The order of the low levels of He₅H⁹⁺ (line, R = 1.25 bohr)

Two electrons move in the continuum around fixed nuclei: He(1), He(2), He(3), H, He(4) and He(5) lie on a line in that order, with spacing R, where R = 1.25. In atomic units Ĥ = h₁ + h₂ + 1/r₁₂, with h = −∇²/2 − 2/r_He(1) − 2/r_He(2) − 2/r_He(3) − 1/r_H − 2/r_He(4) − 2/r_He(5). Energies omit the nuclear repulsion, 2·2/1.25 + 3·4/1.25 + 2·2/2.5 + 2·4/2.5 + 2/3.75 + 2·4/3.75 + 2·4/5 + 4/6.25 ≈ 22.507. The point group is C∞v, of whose rotations about the z axis only multiples of 45° are used to sort the states. Levels are numbered 1¹Σ⁺, 2¹Σ⁺, … in each sector. How much of their order can be proved?

Bounds are rounded outwards (lower ones down, upper ones up). Gaps come from the printed numbers.

The states of h below −3.27 are counted by the eigenvalues above 1 of its Birman–Schwinger kernel. Expanding that in 2310 Sturmians, with a bound on the rest, shows that eigenvalue number 14 is at most 0.987, so there are only 13: 7×σ + 3×π. Gaussian orbitals |i⟩ approximate those, and 3×σ + 3×π more allow for correlation. Bounds on their residuals prove h ≥ Σ eᵢ|i⟩⟨i| − 3.27(1 − P), where P projects on all 22. These are the main ones used below, with their radius about the centre of charge, their mean inverse distance from each kind of centre (which shows where they sit) and their e:

orbital | √⟨r²⟩ | ⟨1/r_He(1)⟩ | ⟨1/r_He(2)⟩ | ⟨1/r_He(3)⟩ | ⟨1/r_H⟩ | ⟨1/r_He(4)⟩ | ⟨1/r_He(5)⟩ | e
1σ | 1.55 | 0.63 | 1.50 | 1.47 | 0.59 | 0.34 | 0.23 | −6.848
2σ | 2.14 | 0.28 | 0.41 | 0.47 | 0.83 | 1.72 | 0.87 | −6.250
3σ | 2.02 | 0.84 | 1.09 | 1.20 | 0.62 | 0.54 | 0.37 | −5.973
4σ | 2.56 | 0.73 | 0.52 | 0.53 | 0.81 | 0.65 | 0.98 | −5.093

Without repulsion a configuration has its bare energy, the sum of its e. A state with an electron outside P is only known to lie above −6.848 − 3.27 = −10.118, a ceiling on every bound from these orbitals. Bazley's projection restores part of the repulsion: by Cauchy–Schwarz, 1/r₁₂ is at least the operator that is (Q r₁₂ Q)⁻¹ on a set Q of configurations and 0 elsewhere, so that replacement lowers every level. Here Q holds all 484 products, and the true Ĥ in the same space gives upper bounds (67 s). Each gap is relative to the level's distance below the one-electron ion at −6.843.

level | leading configuration (uncertified) | its bare energy | lower | upper | gap
1¹Σ⁺ | 1σ 2σ 53% | −6.848 − 6.250 = −13.098 | −12.831 | −12.798 | 0.55%
1³Σ⁺ | 1σ 2σ 96% | −6.848 − 6.250 = −13.098 | −12.769 | −12.755 | 0.24%
2¹Σ⁺ | (1σ)² 55% | −6.848 − 6.848 = −13.696 | −12.686 | −12.634 | 0.90%
2³Σ⁺ | 1σ 3σ 95% | −6.848 − 5.973 = −12.821 | −12.255 | −12.232 | 0.43%
3¹Σ⁺ | 2σ 3σ 47% | −6.250 − 5.973 = −12.223 | −11.956 | −11.927 | 0.57%
3³Σ⁺ | 2σ 3σ 97% | −6.250 − 5.973 = −12.223 | −11.893 | −11.877 | 0.32%
4¹Σ⁺ | 1σ 3σ 69% | −6.848 − 5.973 = −12.821 | −11.862 | −11.782 | 1.6%
4³Σ⁺ | 1σ 4σ 88% | −6.848 − 5.093 = −11.941 | −11.560 | −11.542 | 0.38%
5¹Σ⁺ | 1σ 4σ 74% | −6.848 − 5.093 = −11.941 | −11.511 | −11.465 | 1.0%

The same calculation puts every other level at −11.436 or above, so exactly 5·1 + 4·3 = 17 states lie lower, counting each level's spin and spatial degeneracy. The proved order is 1¹Σ⁺ < 1³Σ⁺ < 2¹Σ⁺ < 2³Σ⁺ < 3¹Σ⁺ < 3³Σ⁺ < 4¹Σ⁺ < 4³Σ⁺ < 5¹Σ⁺. Repulsion puts 3³Σ⁺ below 4¹Σ⁺, although 2σ 3σ starts 0.598 above 1σ 3σ.

Separate Temple–Lehmann bounds with correlated Gaussians, listed only where they beat Bazley's and at least halve the gap, narrow 1¹Σ⁺ to [−12.8099, −12.8011], 1³Σ⁺ to [−12.76130, −12.75635] and 2¹Σ⁺ to [−12.652, −12.640].

Where one configuration makes up at least half of both a triplet and a singlet of the same symmetry, the best of these enclosures test Hund's rule. The means are those of the pure configuration in each spin:

configuration | levels | ⟨r₁₂⟩ | ⟨1/r₁₂⟩ | singlet − triplet | lower level
1σ 2σ | 1³Σ⁺, 1¹Σ⁺ | 3.20, 3.00 | 0.358, 0.455 | [−0.05355, −0.03980] | singlet
1σ 3σ | 2³Σ⁺, 4¹Σ⁺ | 2.05, 1.48 | 0.590, 1.13 | [0.370, 0.473] | triplet
1σ 4σ | 4³Σ⁺, 5¹Σ⁺ | 2.90, 2.83 | 0.444, 0.554 | [0.031, 0.095] | triplet